The 5gγ level of NC¹²⁺ at R = 0.8 bohr

An electron in ℝ³ has H = −½Δ − 7/r_A − 6/r_B in atomic units, with A and B fixed 0.8 apart. In ξ = (r_A+r_B)/0.8 and η = (r_B−r_A)/0.8, 5gγ has axial angular momentum m = 4, no node in ξ and no node in η. We enclose the 5gγ eigenvalue E.

Bounds are rounded outwards (lower ones down, upper ones up). Gaps and percentages come from the printed numbers, unless stated otherwise.

At R = 0 the level is the 5g state of charge 13, at −169/50. At large R, 5gγ becomes A's n = 5 parabolic state with n₁ = 0, n₂ = 0, at −49/50. The united-atom series −169/50 + (4732/20625)R² estimates −3.233, without proof.

With E = −(25/8)p², 2r_Ar_B(H−E) splits into
X = −∂(ξ²−1)∂ + 16/(ξ²−1) + p²(ξ²−1) − 10.4ξ on ξ > 1 and Y = −∂(1−η²)∂ + 16/(1−η²) + p²(1−η²) − 0.8η on |η| < 1.
Let α be X's lowest eigenvalue, and β Y's lowest. Both grow with p, and they cancel at the p of 5gγ. So any p and λ with α ≥ λ ≥ −β prove E ≥ −(25/8)p², and the reverse inequalities prove the reverse.

For a lower bound take p = 1.025 and λ = −20.8, and put ν = 10.4/2p = 208/41 and x = 2.05(ξ−1). Expand in Laguerre functions, f = x² e^(−x/2) Σ cₖLₖ⁽⁴⁾(x), whose squared norms go as the binomials C(k+4,4). X is the diagonal 4.1(k+5/2) − ν(ν−1) − 10.4, plus D†D with D = x d/dx + x/2 − 167/41, minus 16.4/(x+4.1). D†D is a sum of squares that link neighbouring k. The last term is −4 plus more squares, since f²x/(x+4.1) is the minimum of (f−d)² + xd²/4.1 over a second series d with coefficients dₖ. Dropping the squares that reach k ≥ 3 can only lower X + 20.8. It leaves a diagonal tail ≥ 8.28 and this form, exact in the proof and rounded here:
−4.014c₀² + 0.4305c₁² + 62.79c₂² + (2.073c₀ + 5c₁)² + 5(1.073c₁ + 6c₂)² + 4(c₀ − d₀)² + 20(c₁ − d₁)² + 60(c₂ − d₂)² + 4.878(d₀ − d₁)² + 29.27(d₁ − d₂)².
Gaussian elimination, here and below on the exact form, gives the pivots 8.88 (d₀), 2.48 (c₀), 49.5 (d₁), 5.53 (c₁), 64.6 (d₂), 107 (c₂). Each negative one counts an eigenvalue under λ, and with no negative pivot, α ≥ −20.8.

On series Σ (2l+1)uₗPₗ⁽⁴⁾(η) of associated Legendre functions, Y − 20.8 has the form Σ C(l+4,8)[(2l+1)(l²+l−21.6)uₗ² + 0.8(l+5)(uₗ−uₗ₊₁)² + 1.050625(l+5)(l+6)(uₗ−uₗ₊₂)²/(2l+3)]. Dropping the squares that reach l ≥ 8 leaves a tail ≥ 50.4 and this symmetric 4×4 band matrix:
l | diagonal | to l+1 | to l+2 | pivot
4 | 1.396 | −7.2 | −8.596 | 1.40
5 | 990.8 | −72 | −80.01 | 954
6 | 12411 | −396 | – | 12343
7 | 85616 | – | – | 85596
With no negative pivot, β ≥ 20.8 and E ≥ −(25/8)(1.025)² ≥ −3.284.

For an upper bound keep every square, but set the coefficients with k ≥ 3 or l ≥ 8 to zero, which can only raise α and β. At p = 1.015, λ = −21 and ν = 1040/203, X + 21 gives
−4.374c₀² − 1.568c₁² + 56.20c₂² + (2.123c₀ + 5c₁)² + 5(1.123c₁ + 6c₂)² + 15(0.1232c₂)² + 4(c₀ − d₀)² + 20(c₁ − d₁)² + 60(c₂ − d₂)² + 4.926(d₀ − d₁)² + 29.56(d₁ − d₂)² + 103.4d₂²,
which is about −4.5 at (d₀, c₀, d₁, c₁, d₂, c₂) = (7, 17, −1, −4, 0, 0), so α < −21. Y − 21 gives Σ C(l+4,8)[(2l+1)(l²+l−21.8)uₗ² + 0.8(l+5)(uₗ−uₗ₊₁)² + 1.030225(l+5)(l+6)(uₗ−uₗ₊₂)²/(2l+3)], which is about −0.57 at (u₄, u₅, u₆, u₇) = (1, 0, 0, 0). So β < 21 and E < −3.219.

Keeping N Laguerre and L Legendre terms, and tuning p, gives these bounds on E. The spreads are the distances between the two bounds on α, and on β, at the true p.
N | L | α spread | β spread | lower | upper | gap/(−E) | time
0 | 0 | – | – | −4.07 | none | – | 4 ms
2 | 2 | 0.5 | 0.9 | −3.42 | −3.23 | 5.8% | 6 ms
3 | 4 | 0.0001 | 2×10⁻⁵ | −3.251785 | −3.251765 | 0.00062% | 7 ms
4 | 6 | 2×10⁻⁶ | 3×10⁻¹⁰ | −3.25177235 | −3.25177212 | 7.1×10⁻⁶% | 6 ms
The first row, with no squares, solves 10p + 5.2/p − 27.04/p² = −4.8. With long cuts but one whole group of squares omitted, the bound is −3.59 without the differences of the dₖ (10% too low), −3.51 without D†D (7.9% too low), −3.39 without p²(1−η²) (4.3% too low) and −3.36 without 0.8(1−η) (3.3% too low). The estimate −3.233 was 0.58% too high.

Uncertified, the eigenfunctions of X and Y for 5gγ have ⟨ξ⟩ = 4.756, ⟨ξ²⟩ = 24.72, ⟨η⟩ = 0.015 and ⟨η²⟩ = 0.092. So ⟨1/r_A⟩ = (5/2)(4.756 + 0.015)/(24.72 − 0.092) = 0.484, ⟨1/r_B⟩ = (5/2)(4.756 − 0.015)/(24.72 − 0.092) = 0.481. Their unrounded values give ⟨−½Δ⟩ = 3.03 and, by the virial theorem, dE/dR = 0.28.

Changing the number of ξ nodes from 0, cuts that reach a gap of 0.01% before rounding give:
level | ξ, η nodes | p | N | L | E
5gγ | 0, 0 | 1.0 | 3 | 3 | [−3.2519, −3.2517]
6gγ | 1, 0 | 0.85 | 5 | 3 | [−2.2735, −2.2734]
7gγ | 2, 0 | 0.73 | 11 | 3 | [−1.6782, −1.6781]
8gγ | 3, 0 | 0.64 | 18 | 3 | [−1.2894, −1.2893]
9gγ | 4, 0 | 0.57 | 28 | 3 | [−1.0215, −1.0214]
Written as −169/(2(n−δ)²), their midpoints have the quantum defects δ ≈ −0.098, −0.097, −0.096, −0.095 and −0.095.